Free energy of the spin-½ transverse-field Ising ferromagnet on the edge-decorated triangular lattice at T = 2

The infinite edge-decorated triangular lattice has sites A, B, C and D in each cell (x,y). The bonds are A–B, A–B(−1,0), B–C, B–C(1,−1), B–D, B–D(0,−1) and their translates, where a bare letter means cell 0. Each site has Pauli matrices X, Y, Z, and H is the sum of −XᵢXⱼ over bonds and −Zᵢ over sites. Bound f = −T ln tr e^(−H/T) per site.

Bounds are rounded outwards (lower ones down, upper ones up). Gaps and their scale Δ come from the printed numbers, and Δ is rounded up.

Cover the lattice with copies of a tile of N sites. The product of their Gibbs states gives Nf ≤ −T ln tr e^(−H_tile/T) + ⟨cut bonds⟩ (Gibbs–Bogoliubov). For a lower bound, put bonds related by H's symmetries in one class, and divide each coupling in the tile by the share of its class that the tiles keep. H is then the mean of that tiling's symmetric images, and as f is concave in H, Nf is at least the scaled tile's free energy.

The tile 1 = A, 2 = B, 3 = C, 4 = D has these levels.
even number of ↓: the characteristic polynomial has the factor E⁴ − 26E² + 73, and the levels are −4.775, −1.789, −1 (×2), 1 (×2), 1.789, 4.775
odd number of ↓: −√17, −√5 (×2), −1, 1, √5 (×2), √17
With them unrounded, the trace is e^(2.39) + e^(2.06) + 2e^(1.12) + e^(0.89) + 3e^(1/2) + … ≈ 35.355, and the cut bonds average zero, so f ≤ −1.7827. Scaling 1–2, 2–3, 2–4 by 2 makes the trace e^(3.45) + e^(3.36) + e^(1.45) + 2e^(1.41) + 2e^(1) + … ≈ 82.48, so f ≥ −2.2063.

These are the bounds from the most compact tiles found, with times that leave out that search.
N | bonds kept | f ≥ | f ≤ | time
4 | 3 of 6 | −2.2063 | −1.7827 | 0.02 s
8 | 7 of 12 | −2.1389 | −1.8091 | 0.05 s

Now order the sites by y, then x, then letter. Give each a shield, a few earlier sites, and let h be its bonds to earlier sites plus its field. By strong subadditivity, f is at least the mean over sites of ⟨h⟩ − T[S(site and shield) − S(shield)]. Each term alone is at least −T ln λmax(R), where R is e^(−h/T) traced over the site.
A has the earlier neighbour B(−1,0), and R = 2.521. Its shield then grows by C(1,−1), D(0,−1), D(−1,0).
B has the earlier neighbours A, C(1,−1), D(0,−1), and R has eigenvalues 2.521 (×6), 5.066 (×2). Its shield then grows by D(−1,0).
C has the earlier neighbour B, and R = 2.521. Its shield then grows by D(−1,0), C(−1,0), D(−2,0).
D has the earlier neighbour B, and R = 2.521. Its shield then grows by C, D(−1,0), C(2,−1).
So −(1/2) ln(2.521 × 5.066 × 2.521 × 2.521) gives f ≥ −2.20. The Markov entropy decomposition instead minimizes that mean over density matrices that agree wherever their images under H's symmetries overlap, with shields grown to k sites. Its gap to the best tiling's f ≤ −1.8091 is given relative to Δ = 0.595, the most that the best lower bound lets f lie below −T ln 2.
k | unknown averages | f ≥ | gap/Δ | time
1 | 41 | −2.0772 | 45% | 0.3 s
2 | 61 | −2.0127 | 34% | 0.2 s
3 | 153 | −2.0023 | 32% | 0.4 s
4 | 770 | −1.9812 | 29% | 2 s

These are some uncertified averages in the density matrices that attain those bounds, with a dash where none of them holds the sites.
average | k = 1 | k = 2 | k = 4
⟨XX⟩ on A, B | 0.576 | 0.548 | 0.520
⟨Z⟩ on A | 0.362 | 0.384 | 0.390
⟨Z⟩ on B | 0.288 | 0.271 | 0.284
⟨XX⟩ on A, C(1,−1) | 0.869 | 0.519 | 0.418
⟨XX⟩ on B(−1,0), C(1,−1) | – | 0.891 | 0.698
⟨XX⟩ on A, D(0,−1) | 0.869 | 0.440 | 0.324
⟨XX⟩ on B, D(−1,0) | – | 0.769 | 0.446

With translations as the only lattice symmetry, k = 3 gives −2.0298. For comparison, the high-temperature series −T ln 2 − (5/4)T⁻¹ + (17/24)T⁻³ is no bound. It is set beside the bounds on f here.
T | k = 3 ≥ | tiles ≤ | series
8 | −5.704 | −5.661 | −5.700
4 | −3.091 | −3.000 | −3.074
2 | −2.003 | −1.809 | −1.923
1 | −1.726 | −1.382 | −1.235
1/2 | −1.704 | −1.275 | 2.820